Order of two Bloch levels at M in a hexagonal lattice with plane group p6mm

A particle in the infinite continuum has H = −∇² + V, with

V = 2 C₁
C₁ = cos(4x − 3y) + cos(4x − y) + cos(3x − 4y) + cos(3x + y) + cos(x − 4y) + cos(x + 3y)

The coordinates are the phases bᵢ·r of the cell's reciprocal basis, so ∇² = ∂x² + ∂x∂y + ∂y², with energies in units of ħ²b₁²/2m. Reciprocal vectors G = (h, j) have integer entries, and |G|² = h² + hj + j².

At Bloch vector k = (1/2, 0), sector A is even under (x, y) → (−x, −x + y) and (x, x − y). Sector B is even under (x, x − y), and odd under (−x, −x + y). Bound their lowest levels, E_A and E_B, and Δ = E_B − E_A.

Bounds are rounded outwards (lower ones down, upper ones up), and each term in a sum's upper bound is rounded up. Percentages, and bounds on Δ for this V, come from the printed numbers.

Term by term V ≥ −(2×6) = −12, and subdividing the cell proves V ≥ v = −6.01.

Sector A has symmetrized waves of kinetic energy 0.25, 0.75, 1.75, …, of which seven are needed.

function | kinetic energy t | mean square
f₁ = cos(x/2) | 0.25 | 1/2
f₂ = cos(7x/2 − y) + cos(5x/2 + y) | 9.75 | 1
f₃ = cos(7x/2 − 3y) + cos(x/2 + 3y) | 10.75 | 1
f₄ = cos(5x/2 − 4y) + cos(3x/2 − 4y) | 12.25 | 1
f₅ = cos(7x/2 − 4y) + cos(x/2 − 4y) | 14.25 | 1
f₆ = cos(9x/2 − 3y) + cos(3x/2 + 3y) | 15.75 | 1
f₇ = cos(9x/2 − y) + cos(7x/2 + y) | 16.75 | 1

C₁f₁ = (1/2) f₂ + (1/2) f₃ + (1/2) f₄ + (1/2) f₅ + (1/2) f₆ + (1/2) f₇
Vf₁ = f₂ + f₃ + f₄ + f₅ + f₆ + f₇

So f₁ has energy θ = 0.25, and squared couplings (after normalization) w₂ = 1²×2 = 2, w₃ = 1²×2 = 2, w₄ = 1²×2 = 2, w₅ = 1²×2 = 2, w₆ = 1²×2 = 2 and w₇ = 1²×2 = 2. W = V − v is nonnegative with mean 6.01 in f₁, so Cauchy–Schwarz gives W ≥ |Wf₁⟩⟨Wf₁|/⟨f₁, Wf₁⟩ (Aronszajn). This rank-one term lifts the lowest level of −∇² + v from −5.76 to at least E, for any E between that and the next level, −5.26, at which Σ w/(t + v − E) ≤ 6.01²/(E + 5.76) − 6.01. At E = −5.27 the left side is 2/9.01 + 2/10.01 + 2/11.51 + 2/13.51 + 2/15.01 + 2/16.01 ≤ 0.222 + 0.200 + 0.174 + 0.149 + 0.134 + 0.125 = 1.004 and the right is at least 67.704, so E_A ≥ −5.27. V averages 0 in f₂, so f₁ + u f₂ has energy (0.25 + 4 u + 19.5 u²)/(1 + 2 u²), and u = −0.1 gives E_A ≤ 0.05.

Sector B starts at t = 0.25, 1.75, 2.25, …, of which seven are needed.

function | t | mean square
g₁ = sin(x/2) | 0.25 | 1/2
g₂ = sin(7x/2 − y) + sin(5x/2 + y) | 9.75 | 1
g₃ = sin(7x/2 − 3y) + sin(x/2 + 3y) | 10.75 | 1
g₄ = sin(5x/2 − 4y) − sin(3x/2 − 4y) | 12.25 | 1
g₅ = sin(7x/2 − 4y) − sin(x/2 − 4y) | 14.25 | 1
g₆ = sin(9x/2 − 3y) + sin(3x/2 + 3y) | 15.75 | 1
g₇ = sin(9x/2 − y) + sin(7x/2 + y) | 16.75 | 1

C₁g₁ = −(1/2) g₂ − (1/2) g₃ − (1/2) g₄ + (1/2) g₅ + (1/2) g₆ + (1/2) g₇
Vg₁ = −g₂ − g₃ − g₄ + g₅ + g₆ + g₇

Here θ = 0.25, and w₂ = 1²×2 = 2, w₃ = 1²×2 = 2, w₄ = 1²×2 = 2, w₅ = 1²×2 = 2, w₆ = 1²×2 = 2 and w₇ = 1²×2 = 2. Now W has mean 6.01, and E = −4.27 lies between −5.76 and −4.26. The sum is 2/8.01 + 2/9.01 + 2/10.51 + 2/12.51 + 2/14.01 + 2/15.01 ≤ 0.250 + 0.222 + 0.191 + 0.160 + 0.143 + 0.134 = 1.100, against 6.01²/1.49 − 6.01 ≥ 18.231, so E_B ≥ −4.27. V averages 0 in g₂, so g₁ + u g₂ has energy (0.25 − 4 u + 19.5 u²)/(1 + 2 u²), and u = 0.1 gives E_B ≤ 0.05.

So far −4.32 ≤ Δ ≤ 5.32, which leaves the order open. Now let P project on a sector's n functions of least kinetic energy, listed above or not. Ritz's upper bound ignores the rest. Schur's lower bound keeps the couplings to them, but lowers V to −6.01 among them. Aronszajn's lowers W = V + 6.01 ≥ 0 to WP(PWP)⁻¹PW, and also bounds the second level, which Temple's inequality needs.

sector | n | Ritz (upper) | Schur | Aronszajn | Temple | (upper − best lower)/splitting | time
A | 1 | 0.25 | −5.27 | −5.27 | no bound | 1.8×10⁴% | 3 ms
A | 3 | 0.25 | −3.77 | −3.77 | no bound | 1.3×10⁴% | 3 ms
A | 7 | 0.25 | −1.80 | −1.12 | no bound | 4421% | 3 ms
A | 16 | −0.39 | −0.75 | −0.71 | −223.20 | 1033% | 4 ms
A | 36 | −0.598 | −0.613 | −0.612 | −2.125 | 45% | 6 ms
A | 80 | −0.609817 | −0.609856 | −0.609855 | −0.618930 | 0.12% | 13 ms
A | 176 | −0.60985242 | −0.60985243 | −0.60985244 | −0.60985322 | 3.2×10⁻⁵% | 46 ms
B | 1 | 0.25 | −4.27 | −4.27 | no bound | 1.5×10⁴% | 3 ms
B | 3 | 0.25 | −2.77 | −2.77 | no bound | 9744% | 3 ms
B | 7 | 0.25 | −1.40 | −1.04 | −75.71 | 4162% | 3 ms
B | 16 | −0.47 | −0.63 | −0.62 | −2.38 | 484% | 4 ms
B | 36 | −0.5725 | −0.5801 | −0.5798 | −0.8251 | 24% | 6 ms
B | 81 | −0.578845 | −0.578862 | −0.578862 | −0.580034 | 0.055% | 13 ms
B | 179 | −0.57886050 | −0.57886051 | −0.57886051 | −0.57886054 | 3.2×10⁻⁵% | 48 ms

Hence 0.03099191 ≤ Δ ≤ 0.03099193, and A is lower. Among all the levels at this k (uncertified), E_A is band 1 and E_B is band 2.

First-order perturbation theory gives Δ = 0, missing the splitting. Second order gives 0.25 − 2/9.5 − 2/10.5 − 2/12 − 2/14 − 2/15.5 − 2/16.5 ≈ −0.711 for A, which is provably too low, by about 326% of |Δ|. For B it gives 0.25 − 2/9.5 − 2/10.5 − 2/12 − 2/14 − 2/15.5 − 2/16.5 ≈ −0.711, which is provably too low, by about 426% of |Δ|.

With λV in place of V, second order predicts Δ ≈ 0 at every λ.

λ | certified Δ
−1 | [0.597, 0.598]
0.25 | [0.000224, 0.000225]
0.5 | [0.00280, 0.00281]
1 | [0.0309, 0.0310]
2 | [0.240, 0.241]
4 | [0.306, 0.307]